Enclosing the natural occupation numbers of the tetracyanoethylene radical anion

The tetracyanoethylene radical anion, C₆N₄⁻, has the SMILES N#CC(C#N)=C(C#N)C#N when neutral, whose order numbers its heavy atoms. It is held planar, with these (y, z) in Å and their images under y → −y and z → −z: N1 (−2.09, −2.19), C2 (−1.46, −1.20), C3 (−0.72, 0). Ĥ is the Coulomb Hamiltonian of 9 of its 11 valence π electrons (56 electrons in all are frozen) in 9 orbitals: π₂² π₃² π₄² π₅² π₆¹ of Hartree–Fock (ROHF) in cc-pVDZ, and the 4 virtual π combinations closest to the STO-3G space. Its rounded integrals define a finite-basis problem, not the continuum one. Energies are in mEh, with totals counted from E(ROHF) = −445.033 Eh. The spin-averaged Fock levels are π₂ −385, π₃ −352, π₄ −346, π₅ −237 (23% each on C3 and C6), π₆ 7 (32% each on C3 and C6), π₇ 419, π₈ 428, π₉ 506 and π₁₀ 604 (15% each on C3 and C6). Percentages are uncertified weights of orbitals on atoms and, below, of vectors in excitations i → a of the ROHF determinant (only the largest are listed).

ψ is the lowest of 2220 ²B₁g states (in D₂h), and n₁ ≥ … ≥ n₉ are the eigenvalues of its spin-summed one-electron density matrix. Given sharp floors L under its energy and β under the next level, bound them from the energies E and occupations of trial states φ: Ritz vectors in the Hartree–Fock determinant's Krylov spaces. Bounds are rounded outwards. Widths are taken from the printed bounds; other table entries, intermediate steps and diagnostics use unrounded values.

As an exception, sums of occupations come from their rounded bounds. The margin (±) from Weyl's inequality is rounded up.

The second ²B₁g level (56% π₂ → π₆), rounded down, is β = 169. A verified Cholesky factorization of Ĥ − β plus a rank-one term proves that only ψ lies below it (this step needs the whole matrix, and is not timed below). A converged Temple bound gives L ≈ −76.932. By Eckart, the angle between φ and ψ has sin²θ ≤ (E − L)/(β − L). Half of any orbital's occupation is a probability, sin²α, and no measurement separates two states by more than their angle, so α moves by at most θ. By min–max this holds for each n_k.

Krylov 4 lies 0.78423 above L, so θ ≤ arcsin √(0.78423/245.932) ≈ 0.05650. Its n₆ = 0.0440 has α = 0.1488, so ψ's lies between 2 sin²(0.1488 − θ) and 2 sin²(0.1488 + θ), in [0.016, 0.084]. Its n₄ = 1.9575 has α = 1.4245, so ψ's lies between 2 sin²(1.4245 − θ) and 2 sin²(1.4245 + θ), in [1.918, 1.984]. Weyl's inequality with the trace distance gives only n₆ = 0.0440 ± 0.113, which does not even prove it positive. The last column divides by the uncertified true n₆ = 0.0447.
φ | dimension | ms to find φ | E − L | θ ≤ | true θ (uncertified) | n₄ of φ | of ψ | n₆ of φ | of ψ | width/n₆
ROHF | 1 | <0.1 | 76.9 | 0.594 | 0.30 | 2 | [1.374, 2] | 0 | [0, 0.626] | 14
Krylov 2 | 2 | 10 | 7.73 | 0.179 | 0.10 | 1.9677 | [1.818, 2] | 0.0317 | [0, 0.180] | 4.0
Krylov 4 | 4 | 20 | 0.784 | 0.0565 | 0.048 | 1.9575 | [1.918, 1.984] | 0.0440 | [0.016, 0.084] | 1.5
Krylov 6 | 6 | 29 | 0.197 | 0.0284 | 0.024 | 1.9569 | [1.938, 1.972] | 0.0447 | [0.029, 0.063] | 0.76
Krylov 8 | 8 | 39 | 0.0270 | 0.0105 | 0.0068 | 1.9565 | [1.950, 1.963] | 0.0447 | [0.038, 0.052] | 0.31
Krylov 12 | 12 | 59 | 0.000157 | 0.000801 | 0.00042 | 1.9564 | [1.95598, 1.95692] | 0.0448 | [0.04428, 0.04524] | 0.021

With Krylov 12's θ ≤ 0.000801:
occupation | φ's natural orbital | in φ | α | in ψ
n₁ | 100% π₅ | 1.96559 | 1.43924 | [1.96516, 1.96601]
n₂ | 100% π₂ | 1.96466 | 1.43747 | [1.96423, 1.96508]
n₃ | 100% π₃ | 1.95857 | 1.42637 | [1.95811, 1.95903]
n₄ | 100% π₄ | 1.95645 | 1.42269 | [1.95598, 1.95692]
n₅ | 100% π₆ | 1.00742 | 0.78911 | [1.0058, 1.0091]
n₆ | 100% π₇ | 0.04476 | 0.15016 | [0.04428, 0.04524]
n₇ | 100% π₈ | 0.04388 | 0.14868 | [0.04341, 0.04436]
n₈ | 100% π₉ | 0.03338 | 0.12955 | [0.03297, 0.03380]
n₉ | 100% π₁₀ | 0.02530 | 0.11271 | [0.02494, 0.02566]

The weak occupations, from n₆ on, add up to [0.1456, 0.1491], while 9 less the others gives [0.1438, 0.1508]. Between 0.02 and 1.98, a common rule for choosing active orbitals, lie n₁ to n₉, and provably no others. Lowering L by 0.1 would widen n₆ to [0.033, 0.058], by 1 to [0.014, 0.091] and by 10 to [0, 0.235].